N-representability conditions along a potential curve: starting from two C–H σ bonds of the anion C[CH-]SC with its C4–H9, C4–H10 and C4–H11 bonds stretched to 1.20 Å

We compare three geometries.
A. The anion C₃H₇S⁻ (SMILES C[CH-]SC, with its heavy atoms numbered from the left), with its C4–H9, C4–H10 and C4–H11 bonds stretched from 1.09 to 1.20 Å.
B. The anion C₃H₇S⁻, with its C4–H9, C4–H10 and C4–H11 bonds stretched from 1.09 to 1.40 Å.
C. The anion C₃H₇S⁻, with its C4–H9, C4–H10 and C4–H11 bonds stretched from 1.09 to 1.90 Å.

We keep 4 electrons in 4 atom-centred combinations of RHF/cc-pVDZ orbitals, and freeze the other 38. They are 1 = sp(C4→H10), 2 = s(H10), 3 = sp(C4→H9), 4 = s(H9). At C, 1 = p(C4→H10) and 3 = p(C4→H9).

H = Σ h_pq E_pq + ½ Σ (pq|rs)(E_pq E_rs − δ_qr E_ps), where E_pq = a_p†a_q + b_p†b_q, and a and b annihilate up and down electrons. Our bounds are for this finite model, defined by these rounded integrals, with h_pq = h_qp, (pq|rs) = (qp|rs) = (rs|pq) and all others zero. Repulsion integrals under 3 were replaced by their mean field. All energies are in millihartree. H leaves out the nuclear repulsion and the frozen electrons' energy, which change with the geometry, so only the gaps can be compared between geometries. Each integral is given at A/B/C.
h11 = −1662/−1527/−1191, h22 = −1306/−1222/−993, h33 = −1658/−1524/−1188, h44 = −1298/−1214/−987, h12 = −336/−237/−103, h13 = −142/−122/−22, h14 = −41/−17/3, h23 = −41/−17/3, h24 = −27/−17/11, h34 = −338/−239/−105
(11|11) = 766/721/605, (11|22) = 463/412/301, (11|33) = 625/593/536, (11|44) = 353/318/259, (22|22) = 766/719/592, (22|33) = 354/318/258, (22|44) = 243/216/171, (33|33) = 769/723/605, (33|44) = 463/413/302, (44|44) = 766/719/589
(12|12) = 14/12/8, (13|13) = 63/56/34, (14|14) = 5/4/0, (23|23) = 5/4/0, (34|34) = 14/12/8
(11|12) = 0/−7/−23, (11|13) = 26/20/−3, (11|14) = 17/11/0, (11|23) = 4/0/0, (11|24) = −3/0/0, (11|34) = −22/−23/−22, (22|12) = 19/7/−12, (22|13) = 20/14/0, (22|14) = 12/9/0, (22|23) = −17/−14/−10, (22|24) = −6/−5/−11, (22|34) = −7/−6/−4, (33|12) = −23/−23/−23, (33|13) = 27/21/−3, (33|14) = 5/0/0, (33|23) = 17/11/0, (33|24) = −3/0/0, (33|34) = 0/−6/−22, (44|12) = −8/−6/−4, (44|13) = 20/14/0, (44|14) = −16/−13/−8, (44|23) = 12/9/0, (44|24) = −5/−5/−11, (44|34) = 20/8/−12
(12|13) = 5/3/0, (12|34) = 0/0/3, (13|14) = −5/−4/−3, (13|23) = −5/−4/−3, (13|34) = 5/3/0

We want one set of conditions that bounds the energy E of the lowest singlet well at all three geometries. Which are needed where? The variational 2-RDM (two-electron reduced density matrix) lower bound, or bootstrap, is a semidefinite program. Its unknowns are the one- and two-body moments (expectation values), and it minimizes ⟨H⟩ under conditions that the true state meets. The moments that it finds, the minimizer, need not be those of any state. They can be taken real, and averaged over spin rotations. We start with the sum rules ⟨N⟩ = 4, ⟨E_pq N⟩ = 4⟨E_pq⟩ and ⟨S²⟩ = 0, and with ⟨O†O⟩ ≥ 0 for every O that removes two electrons (the P condition), adds two (Q) or moves one (G). At each step we try further conditions, going on to larger ones, up to a limit, if none gains much. We shortlist them by their results, and from that list keep the cheapest that lowers the largest gap at least two thirds as much as the best.

For orbital 1, say, α1 = a1†a1, β1 = b1†b1, α1′ = 1 − α1, n1 = E11, q1 = n1 − 1, S1 is its spin, and s1 projects on single occupation. Numbers are computed in floating point unless they are called proved. Proved bounds are rounded outwards. Unproved energies and gains can be off by 1 in their last digit, as we round them so that they add up. Working uses the printed numbers, an expectation value given without working uses the unrounded moments, and a 0 may be a small number rounded.

The upper bounds come from trial states. Their main configurations are given as the number of electrons in each orbital, with their weights rounded down.
At A, the lowest singlet eigenvector is at −4584.632, with 1111 36.4%, 1120 13.3%, 2011 13.3%, 0211 10.5%, 1102 10.4%, 0220 4.5%.
At B, the lowest singlet eigenvector is at −4024.270, with 1111 40.6%, 1120 11.5%, 0211 11.4%, 2011 11.3%, 1102 11.3%, 0220 4.0%.
At C, the lowest singlet eigenvector is at −2900.289, with 1111 49.5%, 0211 14.9%, 1102 14.8%, 1120 6.0%, 2011 5.9%, 0220 2.5%.

Step 1. P, Q and G leave gaps of 0.958, 1.163 and 1.974.

We look at A. We show a few of the moments, rounded, in units of 10⁻⁴. We mostly pick ones that differ a lot from the trial state's, or that a test below depends on.
moment | meaning | trial state | minimizer
S1·S2 | spin correlation of sp(C4→H10) and s(H10) | −4511 | −4537
S1·S3 | spin correlation of sp(C4→H10) and sp(C4→H9) | 112 | 140
S2·S3 | spin correlation of s(H10) and sp(C4→H9) | −117 | −140
S2·S4 | spin correlation of s(H10) and s(H9) | 109 | 139
E31² | a pair from sp(C4→H10) to sp(C4→H9) | −69 | −124
E21E31 | electrons from sp(C4→H10) to s(H10) and from sp(C4→H10) to sp(C4→H9) | 115 | 66
E31E42 | electrons from sp(C4→H10) to sp(C4→H9) and from s(H10) to s(H9) | 97 | 178
Against the trial state, the minimizer changes the terms of H that move no electrons by −1.80. Among the others, it saves most on moving a pair from sp(C4→H10) to sp(C4→H9) (−0.35).

To find the numbered tests, we scan thousands of simple inequalities at the minimizer, and pick a few that it breaks, favouring short ones with a large estimated gain.

Erdahl's T2 condition is ⟨O†O + OO†⟩ ≥ 0 for any sum O of products of a creator followed by two annihilators. The three-body terms cancel.
(1) This tests the amplitude for moving two electrons from sp(C4→H10) and s(H10) to sp(C4→H9) and s(H9) with the T2 operators u = b1†a1a2, v = b1†a3a4 and w = b3†a2a3, writing (u,v) for ⟨u†v + vu†⟩.
(u,u) = ⟨α1β1′α2 + α1′β1α2′⟩ = ⟨½ s1 + ⅔ S1·S2⟩ = ½(6050) + ⅔(−4537) ≈ 0.3
(v,v) = ⟨β1′α3α4 + β1α3′α4′⟩ = ⟨¼ − ¼ q1q3 − ¼ q1q4 + ¼ q3q4 + ⅓ S1·S3 + ⅓ S1·S4 + ⅓ S3·S4⟩ = 2500 − ¼(−230) − ¼(228) + ¼(−3943) + ⅓(140) + ⅓(−140) + ⅓(−4541) ≈ 1.1
(w,w) = ⟨α2α3β3′ + α2′α3′β3⟩ = ⟨½ s3 + ⅔ S2·S3⟩ = ½(6054) + ⅔(−140) ≈ 2934
(u,v) = ⟨a3†a4†a2a1⟩ = ⟨⅙ E31E42 − ⅙ E41E32⟩ = ⅙(178) − ⅙(182) ≈ −0.7
(u,w) = ⟨a1†b3†b1a3⟩ = ⟨−⅔ S1·S3⟩ = −⅔(140) ≈ −93
(v,w) = ⟨a4†b3†b1a2⟩ = ⟨⅓ E31E42 + ⅙ E41E32⟩ = ⅓(178) + ⅙(182) ≈ 90
For O = 20u − 11v + w, (O,O) = 400(0.3) + 121(1.1) + 2934 − 440(−0.7) + 40(−93) − 22(90) ≈ −2205, which is impossible. The trial state gives 1564. Mixing in 2205/3769 ≈ 59% of the trial state would repair it, so alone it can close at most that much of the gap.

We look at B.
moment | meaning | trial state | minimizer
S1·S2 | spin correlation of sp(C4→H10) and s(H10) | −4762 | −4790
S1·S3 | spin correlation of sp(C4→H10) and sp(C4→H9) | 133 | 191
S2·S4 | spin correlation of s(H10) and s(H9) | 118 | 181
S3·S4 | spin correlation of sp(C4→H9) and s(H9) | −4758 | −4787
E31² | a pair from sp(C4→H10) to sp(C4→H9) | −49 | −126
Against the trial state, the minimizer changes the terms of H that move no electrons by −2.24. Among the others, it saves most on moving a pair from sp(C4→H10) to sp(C4→H9) (−0.44).

(2) This tests the amplitude for moving an electron from sp(C4→H10) to s(H9) with the T2 operators u = b3†a3a4, v = b2†a1a2 and w = b2†a2a4.
(u,u) = ⟨α3β3′α4 + α3′β3α4′⟩ = ⟨½ s3 + ⅔ S3·S4⟩ = ½(6389) + ⅔(−4787) ≈ 3.2
(v,v) = ⟨α1α2β2′ + α1′α2′β2⟩ = ⟨½ s2 + ⅔ S1·S2⟩ = ½(6407) + ⅔(−4790) ≈ 10.2
(w,w) = ⟨α2β2′α4 + α2′β2α4′⟩ = ⟨½ s2 + ⅔ S2·S4⟩ = ½(6407) + ⅔(181) ≈ 3324
(u,v) = 0
(u,w) = ⟨−a2†b3†b2a3⟩ = ⟨⅔ S2·S3⟩ = ⅔(−196) ≈ −131
(v,w) = ⟨−a4†a1α2 + a4†a1β2⟩ = ⟨⅙ E41 + ⅙ E41q2 + ⅓ E21E42⟩ = ⅙(9) + ⅙(144) + ⅓(−559) ≈ −161
For O = 13u + 10v + w, (O,O) = 169(3.2) + 100(10.2) + 3324 + 260(0) + 26(−131) + 20(−161) ≈ −1741, which is impossible. The trial state gives 104.

We look at C.
moment | meaning | trial state | minimizer
S1·S2 | spin correlation of p(C4→H10) and s(H10) | −5261 | −5309
S1·S3 | spin correlation of p(C4→H10) and p(C4→H9) | 263 | 352
S2·S4 | spin correlation of s(H10) and s(H9) | 237 | 322
E31² | a pair from p(C4→H10) to p(C4→H9) | 3 | −128
E21E43 | electrons from p(C4→H10) to s(H10) and from p(C4→H9) to s(H9) | 7112 | 6975
Against the trial state, the minimizer changes the terms of H that move no electrons by −3.83. Among the others, it saves most on moving a pair from p(C4→H10) to p(C4→H9) (−0.45).

(3) This tests the amplitude for moving an electron from s(H10) to p(C4→H9) with the T2 operators u = b1†a1a2, v = b1†a1a3 and w = b3†a2a3.
(u,u) = ⟨α1β1′α2 + α1′β1α2′⟩ = ⟨½ s1 + ⅔ S1·S2⟩ = ½(7082) + ⅔(−5309) ≈ 1.7
(v,v) = ⟨α1β1′α3 + α1′β1α3′⟩ = ⟨½ s1 + ⅔ S1·S3⟩ = ½(7082) + ⅔(352) ≈ 3776
(w,w) = ⟨α2α3β3′ + α2′α3′β3⟩ = ⟨½ s3 + ⅔ S2·S3⟩ = ½(7078) + ⅔(−355) ≈ 3302
(u,v) = ⟨a3†a2α1 − a3†a2β1⟩ = ⟨−⅙ E32 − ⅙ E32q1 − ⅓ E12E31⟩ = −⅙(122) − ⅙(−313) − ⅓(477) ≈ −127
(u,w) = ⟨a1†b3†b1a3⟩ = ⟨−⅔ S1·S3⟩ = −⅔(352) ≈ −235
(v,w) = ⟨−a1†b3†b1a2⟩ = ⟨−⅙ E32 − ⅙ E32q1 − ⅓ E12E31⟩ = −⅙(122) − ⅙(−313) − ⅓(477) ≈ −127
For O = 20u + v + w, (O,O) = 400(1.7) + 3776 + 3302 + 40(−127) + 40(−235) + 2(−127) = −6976, which is impossible. The trial state gives 2198. So alone it can close at most 6976/9174 ≈ 76% of the gap.

T1 is like T2, but for products of three annihilators. Braces limit O to some orbitals. Three sets in braces give the orbitals for each of O's three factors. Doublet or quartet limits O to that spin. We can ask that a few orbitals have a positive reduced density matrix, with only the electron numbers and spins that the other orbitals can complete. Its higher moments are new unknowns, shared with any other condition on those orbitals.
A condition's cost is its number of Lagrange multipliers: one for an equation or inequality, and r(r + 1)/2 for each spin block with r rows, which makes 424 for P, Q and G. Its gain is the rise in the bound when we add it and solve again.
To search for good orbitals for a type of condition, we estimate the gains of many choices at one geometry, solve with up to three of the most promising, and list the best at that geometry. Other candidates may just take the orbitals of a numbered test. In all we solve with 16 conditions, and list 10.
condition | cost | gain at A | gain at B | gain at C | largest gap
(1) alone | 1 | 0.230 | 0.000 | 0.003 | 1.971
(2) alone | 1 | 0.000 | 0.346 | 0.293 | 1.681
(3) alone | 1 | 0.000 | 0.131 | 0.241 | 1.733
quartet T2 on {1,2} | 3 | 0.001 | 0.000 | 0.000 | 1.974
(1) with any coefficients | 6 | 0.234 | 0.043 | 0.176 | 1.798
(2) with any coefficients | 6 | 0.278 | 0.369 | 0.454 | 1.520
(3) with any coefficients | 6 | 0.196 | 0.278 | 0.320 | 1.654
quartet T1 | 10 | 0.000 | 0.000 | 0.000 | 1.974
doublet T2 on {1,3}†{1}{2} | 10 | 0.076 | 0.000 | 0.046 | 1.928
density matrix of {1,2} | 15 | 0.001 | 0.000 | 0.000 | 1.974
We keep (2) with any coefficients, and the gaps become 0.680, 0.794 and 1.520.

Step 2. The largest gap is at C.
moment | meaning | trial state | minimizer
q2q3 | excess electrons in s(H10) times excess electrons in p(C4→H9) | 183 | 268
S2·S3 | spin correlation of s(H10) and p(C4→H9) | −290 | −329
S2·S4 | spin correlation of s(H10) and s(H9) | 237 | 275
E31² | a pair from p(C4→H10) to p(C4→H9) | 3 | −83
E21E43 | electrons from p(C4→H10) to s(H10) and from p(C4→H9) to s(H9) | 7112 | 6849

(4) This tests the amplitude for moving two electrons from p(C4→H9) to p(C4→H10) and s(H9) with the T2 operators u = b3†a1a2, v = b2†a3a4 and w = b4†a2a3.
(u,u) = ⟨α1α2β3′ + α1′α2′β3⟩ = ⟨¼ + ¼ q1q2 − ¼ q1q3 − ¼ q2q3 + ⅓ S1·S2 + ⅓ S1·S3 + ⅓ S2·S3⟩ = 20
(v,v) = ⟨β2′α3α4 + β2α3′α4′⟩ = ⟨¼ − ¼ q2q3 − ¼ q2q4 + ¼ q3q4 + ⅓ S2·S3 + ⅓ S2·S4 + ⅓ S3·S4⟩ = 5
(w,w) = ⟨α2α3β4′ + α2′α3′β4⟩ = ⟨¼ + ¼ q2q3 − ¼ q2q4 − ¼ q3q4 + ⅓ S2·S3 + ⅓ S2·S4 + ⅓ S3·S4⟩ = 1582
(u,v) = 0
(u,w) = ⟨a1†b4†b3a3⟩ = ⟨½ E13E43⟩ = 185
(v,w) = ⟨a4†b4†b2a2⟩ = ⟨½ E42²⟩ = −49
For O = 8u − 5v − w, (O,O) = 64(20) + 25(5) + 1582 − 80(0) − 16(185) + 10(−49) = −463, which is impossible. The trial state gives 108. So alone it can close at most 463/571 ≈ 81% of the gap.

T2′ extends T2 by letting each of its two squares add its own single annihilators, on any of the same orbitals, to O.
We solve with 19 conditions, and list 11.
condition | cost | gain at A | gain at B | gain at C | largest gap
(4) alone | 1 | 0.000 | 0.083 | 0.084 | 1.436
quartet T1 | 10 | 0.000 | 0.000 | 0.000 | 1.520
density matrix of {1,2} | 15 | 0.000 | 0.000 | 0.000 | 1.520
(4) for every choice of orbitals | 24 | 0.000 | 0.083 | 0.088 | 1.432
T1 on {1,2,3} | 37 | 0.024 | 0.153 | 0.149 | 1.371
quartet T2 on {1,3,4}†{1,3}{2,3} | 45 | 0.251 | 0.300 | 0.220 | 1.300
quartet T2 on {1,2,3}†{2,4}{3,4} | 45 | 0.184 | 0.207 | 0.167 | 1.353
quartet T2 on {1,2,3,4}†{1,4}{3,4} | 78 | 0.392 | 0.372 | 0.286 | 1.234
all of T1 | 220 | 0.643 | 0.708 | 0.878 | 0.642
T2′ on {1,3,4}†{2}{1,2,4} | 297 | 0.118 | 0.089 | 0.180 | 1.340
quartet T2 | 300 | 0.643 | 0.708 | 0.878 | 0.642
We keep all of T1, and the gaps become 0.037, 0.086 and 0.642.

Step 3. The largest gap is at C.
moment | meaning | trial state | minimizer
q1q4 | excess electrons in p(C4→H10) times excess electrons in s(H9) | 181 | 224
q2q3 | excess electrons in s(H10) times excess electrons in p(C4→H9) | 183 | 226
q2q4 | excess electrons in s(H10) times excess electrons in s(H9) | −192 | −236
E31² | a pair from p(C4→H10) to p(C4→H9) | 3 | −4
E21E43 | electrons from p(C4→H10) to s(H10) and from p(C4→H9) to s(H9) | 7112 | 6973

We solve with 12 conditions, and list 6.
condition | cost | gain at A | gain at B | gain at C | largest gap
quartet T1 | 10 | 0.000 | 0.000 | 0.000 | 0.642
density matrix of {1,2,4} | 78 | 0.017 | 0.031 | 0.160 | 0.482
quartet T2 | 300 | 0.000 | 0.000 | 0.000 | 0.642
density matrices of all triples | 312 | 0.037 | 0.086 | 0.592 | 0.050
T2′ on {1,2,3} | 606 | 0.004 | 0.004 | 0.066 | 0.576
T2 on {1,2,3,4}†{1,2}{1,2,3} | 606 | 0.002 | 0.003 | 0.172 | 0.470
We keep the density matrices of all triples, and the gaps become 0.000, 0.000 and 0.050.

The non-parallelity error, the largest gap less the smallest, has gone from 1.016 to 0.050. For comparison, P, Q and G would leave 0.037, 0.086 and 0.642 with all of T1 at a cost of 220, or 0.000, 0.000 and 0.098 with all of T2′ at a cost of 2928.

For the conditions that we kept, the Lagrange multipliers write H as a constant plus terms with nonnegative expectation values (a sum-of-squares certificate, too long to print). Rounding them and the trial states, checking in exact arithmetic and rounding the result outwards proves −4584.632 ≤ E(A) ≤ −4584.631, −4024.271 ≤ E(B) ≤ −4024.270 and −2900.340 ≤ E(C) ≤ −2900.289.
Evaluating the certificate in the trial state shows where the remaining gap at C is, rounded so as to add up: 0.043 in Q and 0.007 in the density matrices of all triples. The other conditions have under 0.001 each.